An electron in a 60° sector with a harmonic potential and a Robin wall: Temple and Lehmann bounds

In effective atomic units, H = −½∇² + 0.125r² acts in the 2D continuum region r < 3, 0 < φ < π/3, with ∂ψ/∂r = −ψ at r = 3 and ψ = 0 on the flat part of the boundary. Enclose E, the lowest level with the angular factor sin 3φ. Levels are counted within that sector.

Bounds, including intermediate ones, are rounded outwards (lower ones down, upper ones up). Gaps and percentages come from the printed numbers.

If E < ρ ≤ E₂, the second level, then (H − E)(H − ρ) ≥ 0. That gives Temple's E ≥ ⟨H⟩ − variance/(ρ − ⟨H⟩) whenever ⟨H⟩ < ρ. Since 0.125r² ≥ 0, and the second level without it is at least 3.936, E₂ ≥ 3.936. Rounding down, take ρ = 3.9.

The angular factor is an eigenfunction of the angular Laplacian with eigenvalue −9. Put r = 3x and write the radial function as r³ f(x). On 0 < x < 1,
  Hf = [−4x f″ − 28f′ + 81x³ f]/(72x).
The measure is x⁷ dx, and f needs f′(1) = −6f(1). The first three basis functions are
  f₁ = 4 − 3x²,  Hf₁ = 8/3 + (9/2)x² − (27/8)x⁴
  f₂ = 5x² − 4x⁴,  Hf₂ = −40/9 + (80/9)x² + (45/8)x⁴ − (9/2)x⁶
  f₃ = 6x⁴ − 5x⁶,  Hf₃ = −(40/3)x² + 20x⁴ + (27/4)x⁶ − (45/8)x⁸
i, j | ⟨fᵢ, fⱼ⟩ | ⟨fᵢ, Hfⱼ⟩ | ⟨Hfᵢ, Hfⱼ⟩
1, 1 | 7/20 | 271/336 | 651139/322560
1, 2 | 23/84 | 1355/2016 | 123983/64512
2, 2 | 19/84 | 937/1512 | 2691287/1244160
1, 3 | 25/112 | 773/1344 | 29627/16128
2, 3 | 193/1008 | 2293/4032 | 18485647/7983360
3, 3 | 1/6 | 6101/11088 | 14357753/5322240

Alone, f₁ has ⟨H⟩ = 1355/588 ≈ 2.3044 and variance 0.4572. Subtracting 0.4572/1.596 ≈ 0.2865 gives E ≥ 2.017.
The 2×2 secular equation 85248ε² − 635328ε + 976955 = 0 has roots 2.1690 and 5.2838 (rounded up), so E ≤ 2.1690. Lehmann's vector, which maximizes the Temple bound, is near
  f = 2f₁ − f₂ = 8 − 11x² + 4x⁴,
  Hf = 88/9 + (1/9)x² − (99/8)x⁴ + (9/2)x⁶,
with ⟨H⟩ = 4375/2007 ≈ 2.17987 and variance 0.05149. Subtracting 0.05149/1.720 ≈ 0.02994 gives E ≥ 2.1499.
The 3×3 secular equation ε³ − 17.7002ε² + 83.4031ε − 107.646 ≈ 0 has roots 2.1600, 4.5239 and 11.017 (rounded up), so E ≤ 2.1600. Lehmann's vector is near
  f = 11f₁ − 10f₂ + 3f₃ = 44 − 83x² + 58x⁴ − 15x⁶,
  Hf = 664/9 − (1429/18)x² − (267/8)x⁴ + (261/4)x⁶ − (135/8)x⁸,
with ⟨H⟩ = 973495/450252 ≈ 2.162111 and variance 0.006190. Subtracting 0.006190/1.738 ≈ 0.003562 gives E ≥ 2.15854.

More polynomials close the gap, which is given relative to Δ = E₂ − E ≈ 2.28:
functions | Ritz upper | Temple with Ritz's vector | Lehmann lower | gap/Δ | seconds
1 | 2.31 | 2.01 | 2.01 | 0.13 | 0.002
2 | 2.169 | 2.125 | 2.150 | 0.0083 | 0.002
3 | 2.1600 | 2.1568 | 2.1586 | 6.1e-4 | 0.005
4 | 2.159686 | 2.159579 | 2.159631 | 2.4e-5 | 0.004
6 | 2.159679863 | 2.159679835 | 2.159679849 | 6.1e-9 | 0.008

The lower bound that each floor gives, with three functions (the last is min Hψ/ψ for a polynomial with one node):
floor | ρ | Lehmann
potential's minimum | 3.936 | 2.15870
local energy | 4.44 | 2.15964
At ρ = 3.9, raising the lower bound from 2.1586 to 2.159679849 closes 77% of the 3-function gap.

Local-energy bounds on the same level with ∂ψ/∂r = −σψ at r = 3:
σ | lower | upper
0 | 1.7634 | 1.7635
0.3 | 1.9166 | 1.9167
3 | 2.4549 | 2.4550
∞ (ψ = 0) | 2.7717 | 2.7718